Pm³⁺ with a weaker or stronger exclusion principle

The promethium ion Pm³⁺ has 58 electrons and a fixed nucleus, with H = Σᵢ(−½∇ᵢ² − 61/rᵢ) + W (continuum, nonrelativistic, atomic units), where W sums 1/rᵢⱼ over 1653 pairs. Suppose that the electrons were fermions with g spin states: g = 2 is the real case, and g = 58 has the same lowest energy as bosons. Bound the lowest energy E(g) for g = 1, 2, 3, 8, 12 and 58.

Bounds on energies and on their ratios are rounded outwards (lower ones down, upper ones up). Gaps and percentages come from the printed numbers.

Without W, shell n holds gn² particles at −1860.5/n²:

g | shell populations | Σ 1/(2n²) | E(g) ≥
1 | 1, 4, 9, 16, 25, 3 | 61/24 | −9458
2 | 2, 8, 18, 30 | 63/16 | −14652
3 | 3, 12, 27, 16 | 5 | −18605
8 | 8, 32, 18 | 9 | −33489
12 | 12, 46 | 47/4 | −43722
58 | 58 | 29 | −107909

Smearing the 58 electrons to Gaussians of width s lowers their repulsion, and their difference from a screening charge (charges q shaped like exp(−r²/a²)) has a positive Coulomb energy. Dropping that square gives Onsager's inequality W ≥ Σᵢu(rᵢ) − D, with u(r) = maxₛ[Σq erf(r/√(a² + s²))/r − 1/(√(2π)s)] and D = ΣΣqq′/√(π(a² + a′²)). That leaves independent electrons, whose lowest levels we add up. This holds for every g, with g(2l + 1) places in each level of −½∇² − 61/r + u.

For g = 1, (q, a) = (3, 0.049), (10.7, 0.17), (20, 0.46), (23.3, 1.3) gives D ≤ 2355.45 and, per electron, the lower bounds 1s −1680.38, 2s −313.46, 2p³ −307.36, 3s −88.97, 3p³ −85.48, 3d⁵ −78.60, 4s −27.51, 4p³ −25.69, 4d⁵ −22.13, 4f⁷ −17.05, 5s −8.26, 5p³ −7.40, 5d⁵ −5.75, 5f⁷ −3.53, 6s −2.48, 6p³ −2.15, 6d⁵ −1.56, 7s −1.09, 5g² −1.07, so E(1) ≥ −4092.79 − 2355.45 ≥ −6449. Hartree–Fock for 1s 2s 2p³ 3s 3p³ 3d⁵ 4s 4p³ 4d⁵ 4f⁷ 5s 5p³ 5d⁵ 5f⁷ 5g² 6s 6p³ 6d⁵ 7s gives E(1) ≤ −6350.

For g = 2, (q, a) = (3.7, 0.035), (13.9, 0.13), (20.8, 0.37), (19, 0.97) gives D ≤ 3676.27 (the unrounded sum of self-energies near 156, 593, 466, 148 and cross terms near 431, 234, 81.7, 832, 304, 430) and, per electron, the lower bounds 1s² −1586.61, 2s² −254.68, 2p⁶ −243.06, 3s² −57.81, 3p⁶ −52.45, 3d¹⁰ −42.19, 4s² −13.05, 4p⁶ −10.93, 4d¹⁰ −7.09, 5s² −3.00, 4f⁴ −2.37, 5p⁶ −2.37, so E(2) ≥ −6185.44 − 3676.27 ≥ −9862. Hartree–Fock for [Xe] 4f⁴ gives E(2) ≤ −9653.

For g = 3, (q, a) = (2.6, 0.022), (9.6, 0.074), (26.4, 0.23), (19.1, 0.75) gives D ≤ 4980.55 and, per electron, the lower bounds 1s³ −1505.76, 2s³ −209.78, 2p⁹ −193.65, 3s³ −36.67, 3p⁹ −30.41, 3d¹⁵ −18.76, 4s³ −6.36, 4p⁹ −4.57, 4d⁴ −1.90, so E(3) ≥ −7622.38 − 4980.55 ≥ −12603. Hartree–Fock for 1s³ 2s³ 2p⁹ 3s³ 3p⁹ 3d¹⁵ 4s³ 4p⁹ 4d⁴ gives E(3) ≤ −12295.

For g = 8, (q, a) = (4.3, 0.016), (6.7, 0.043), (27, 0.11), (19.3, 0.42) gives D ≤ 9413.36 and, per electron, the lower bounds 1s⁸ −1252.12, 2s⁸ −106.36, 2p²⁴ −77.56, 3s⁸ −11.14, 3p¹⁰ −6.00, so E(8) ≥ −12878.40 − 9413.36 ≥ −22292. Hartree–Fock for 1s⁸ 2s⁸ 2p²⁴ 3s⁸ 3p¹⁰ gives E(8) ≤ −21586.

For g = 12, (q, a) = (3.8, 0.013), (7.5, 0.028), (26.3, 0.1), (20.3, 0.2) gives D ≤ 13108.48 and, per electron, the lower bounds 1s¹² −1106.57, 2s¹² −51.02, 2p³⁴ −21.08, so E(12) ≥ −14607.80 − 13108.48 ≥ −27717. Hartree–Fock for 1s¹² 2s¹² 2p³⁴ gives E(12) ≤ −26724.

For g = 58, (q, a) = (2.7, 0.0086), (17.1, 0.018), (28.4, 0.035), (9.8, 0.069) gives D ≤ 42643.57 (the unrounded sum of self-energies near 338, 6481, 9193, 555 and cross terms near 2612, 2401, 429, 13923, 2652, 4059) and, per electron, the lower bounds 1s⁵⁸ −278.72, so E(58) ≥ −16165.76 − 42643.57 ≥ −58810. Hartree–Fock for 1s⁵⁸ gives E(58) ≤ −55507. By hand, 58 copies of exp(−ζr) with ζ = 61 − 5 × 57/16 = 43.1875 give −58ζ²/2 ≤ −54089.

Each gap, split by evaluating the steps in the determinant, against its exchange and self-interaction energy X (uncertified):

g | gap | gap/upper bound's size | smearing loss | dropped square | the rest | X | gap/X
1 | 99 | 1.6% | 36 | 62 | 1 | 172 | 0.58
2 | 209 | 2.2% | 91 | 115 | 3 | 217 | 0.96
3 | 308 | 2.5% | 136 | 170 | 2 | 253 | 1.2
8 | 706 | 3.3% | 307 | 393 | 6 | 354 | 2.0
12 | 993 | 3.7% | 419 | 566 | 8 | 411 | 2.4
58 | 3303 | 6.0% | 1268 | 2004 | 31 | 728 | 4.5

Thomas–Fermi theory would make E proportional to g^(2/3), which ratios of the bounds can test.

g | (g/2)^(2/3) | E(g)/E(2), certified | that scaling is
1 | 0.630 | 0.643 to 0.669 | too small
3 | 1.310 | 1.246 to 1.306 | too large
8 | 2.520 | 2.188 to 2.310 | too large
12 | 3.302 | 2.709 to 2.872 | too large
58 | 9.439 | 5.628 to 6.093 | too large

So the exclusion principle costs Pm³⁺ between 45645 and 49157 hartree.